Two-dimensional LiHe⁴⁺ at a bond length of 0.15 in a trap: finding a lower bound with a short, complete proof

An electron moves in the xz plane around two fixed nuclei on the z axis: A, of charge 3, at z = −0.075, and B, of charge 2, at z = 0.075. Its distances are a from A, b from B and r from the origin. A harmonic trap of frequency 10 is centred on the origin. E is the ground-state energy. In atomic units, without the constant Coulomb energy between A and B,
  H = −∇²/2 + V, with V = −3/a − 2/b + 50r².
A large variational calculation gives E ≈ −32.9537 (computed). The task is to prove a lower bound without a basis set.

Use the elliptic coordinates λ = 20(a + b)/3 and μ = 20(a − b)/3, and let p = λ² − μ², so that λ ≥ 1, −1 ≤ μ ≤ 1 and V = 9(−1 + λ² + μ²)/32 − 200λ/(3p) + 40μ/(3p). The lowest state is unique and has no nodes, so it is a function of λ and μ. With Δ = ∇²,
  |∇λ|² = 1600(λ² − 1)/(9p), |∇μ|² = 1600(1 − μ²)/(9p), ∇λ·∇μ = 0, Δλ = 1600λ/(9p), Δμ = −1600μ/(9p).

The local energy of φ = exp(−S) is
  W = Hφ/φ = V + ΔS/2 − |∇S|²/2.
For any state ψ of this form, integration by parts gives ⟨ψ|H − W|ψ⟩ = ∫|∇ψ − ψ∇φ/φ|²/2 ≥ 0, so E ≥ inf W (Barta's inequality). Here S must be finite inside the region. It may have cusps, but no kink across a line, which would add a delta function to W. To be checked by hand, the proof must be short, so allow at most 30 terms in the numerator of W minus a constant, as one fraction in λ and μ. Limits are for ε → 0⁺. Proved bounds are rounded outwards.

A beam search adds simple terms to S one at a time, within that limit, with constants sized from the variational calculation. At each step it keeps up to three forms of S, judged by their gap to the computed E and the length of the numerator, and in all it tries about 300. The steps below retrace the start of the winning form, and show in hindsight that all but the last fall short of the final bound. Each new term is compared with others that are picked afterwards, from those that do clearly worse, or from the best few of those that are too long for the search.

Start with S = αλ + βμ, for which
  W = −800α²(λ² − 1)/(9p) − 800β²(1 − μ²)/(9p) + 9(−1 + λ² + μ²)/32 + 200(4α − 3)λ/(9p) + 40(3 − 20β)μ/(9p).
A search over simple configurations finds a few that bound inf W from above.
  At λ = 1, μ = ε − 1 (at A), εW tends to C₁ = 400α/9 + 400β/9 − 40, which must not be negative.
  At λ = 1 + ε, μ = 1 (at B), εW tends to C₂ = 400α/9 − 400β/9 − 80/3, which must not be negative.
  At λ = 2, μ = 1 (on the axis, 0.075 from B), W is W₁ = −800α²/9 + 1600α/27 − 800β/27 − 311/8.
So inf W ≤ W₁ + 7C₁/6 + C₂/2 = −800α²/9 + 400α/3 − 791/8 = −391/8 − 50(4α − 3)²/9. Whatever the coefficients, that is at most −48.

Some candidates for a term γf, with all the coefficients optimized (computed):
  f | terms in the numerator | best γ | inf W
  ln(λ) | 9 | −0.012 | −49.1
  1/(1 + λ − μ) | 44 | no gain (meaning under about 1% of what is left to gain)
  μ/λ² | 16 | no gain
  ln(λ² + μ²) | 23 | −0.11 | −40.8
  μ² | 8 | −0.089 | −35.5
  ln(1 + μ²) | 17 | −0.13 | −37.9
The winning form has f = μ², for which Δf = 3200(1 − 2μ²)/(9p), so that S = αλ + βμ + γμ² and
  W = 1600γ(1 − μ²)/(9p) − 800α²(λ² − 1)/(9p) + 9(−1 + λ² + μ²)/32 + 200(4α − 3)λ/(9p) + 40(3 − 20β)μ/(9p) − 1600γμ²/(9p) − 800(1 − μ²)(β + 2γμ)²/(9p).
A search over simple configurations finds a few that bound inf W from above.
  At λ = 1.5, μ = −2/3 (0.063 from A), W is W₁ = −800α²/13 − 3200β²/117 + 25600βγ/351 − 51200γ²/1053 + 960α/13 + 1280β/39 + 1280γ/117 − 99559/1664.
  At λ = 1.5, μ = 1 (on the axis, 0.038 from B), W is W₂ = −800α²/9 + 320α/3 − 640β/9 − 1280γ/9 − 26381/384.
So inf W ≤ 13W₁/16 + 3W₂/16 = −200α²/3 − 200β²/9 + 1600βγ/27 − 3200γ²/81 + 80α + 40β/3 − 160γ/9 − 31485/512 = −18173/512 − 8(5α − 3)²/3 − 2(30β − 40γ − 9)²/81. Whatever the coefficients, that is at most −35.4.

Some candidates for a term δf, with all the coefficients optimized (computed):
  f | terms in the numerator | best δ | inf W
  1/(3 + λ + μ) | 45 | 0.41 | −34.82
  ln(λ² + μ²) | 27 | −0.018 | −35.00
  λ/(5 + λ) | 29 | −0.64 | −34.04
  λ² | 9 | 0.012 | −33.90
The winning form has f = λ², for which Δf = 3200(2λ² − 1)/(9p), so that S = αλ + βμ + γμ² + δλ².
The winning form has two more terms, μ³ and ln(λ), which raise inf W to about −33.11 (computed). But no short proof is found beyond this step, so stop here.
This step's optimum has α ≈ 0.569, β ≈ 0.161, γ ≈ −0.0849 and δ ≈ 0.0123. To leave room to round the coefficients, aim for E ≥ −34.

Round the coefficients to fractions one at a time, optimizing the rest again. Repeat with larger denominators, and keep the shortest proof found. With S = 0.5675λ + 0.16μ − 0.085μ² + 0.0125λ²,
  p(V + 34) = −200λ/3 + 1079λ²/32 + 9λ⁴/32 + 40μ/3 − 1079μ²/32 − 9μ⁴/32
  pΔS/2 = −20/9 + 454λ/9 + 40λ²/9 − 136/9 − 128μ/9 + 272μ²/9
  p|∇S|²/2 = 800(227/400 + λ/40)²(λ² − 1)/9 + 800(1 − μ²)(0.16 − 0.17μ)²/9
The variables separate, as p(W + 34) = F + G with
  F = 5281/200 − 137λ/10 + 69059λ²/7200 − 227λ³/90 + 65λ⁴/288
  G = −1304/75 + 296μ/75 − 27287μ²/7200 − 1088μ³/225 + 16471μ⁴/7200
Numerically, F is lowest near λ = 1.20, at 19.886, and G near μ = −0.66, at −19.818. As p > 0, it is enough to prove F ≥ 19.85 and G ≥ −19.85.
Clearing the denominators of F,
  N = 7200(F − 19.85) = 47196 − 98640λ + 69059λ² − 18160λ³ + 1625λ⁴
Put λ = 1 + w, with w ≥ 0. Then
  N = 1080 − 8502w + 24329w² − 11660w³ + 1625w⁴
Rounding each coefficient down gives N ≥ 10Q, where
  Q = 108 − 851w + 2430w² − 1170w³ + 162w⁴
    Its terms come closest to cancelling near w = 3.5, so try simple squares, including some that are small there, and choose among them by linear programming:
    = 11(7 − 30w + 8w²)²/5 + 19w²(3 − w)² + 1/5 + 73w + 163w²/5 + 11w⁴/5
Clearing the denominators of G,
  M = 7200(19.85 + G) = 17736 + 28416μ − 27287μ² − 34816μ³ + 16471μ⁴
Put μ = 2v − 1, with 0 ≤ v ≤ 1. Then
  M = 13320 − 174684v + 703948v² − 805600v³ + 263536v⁴ = 5900(1 − 7v + 6v²)² + 5210(1 − 6v)²(1 − v) + 2042(1 − 6v + 5v²)² + 168 + 150v + 36v² + 80v³ + 86v⁴
In the final forms, every term is a product of squares and of factors that are nonnegative in the allowed ranges, so W ≥ −34 everywhere, and E ≥ −34.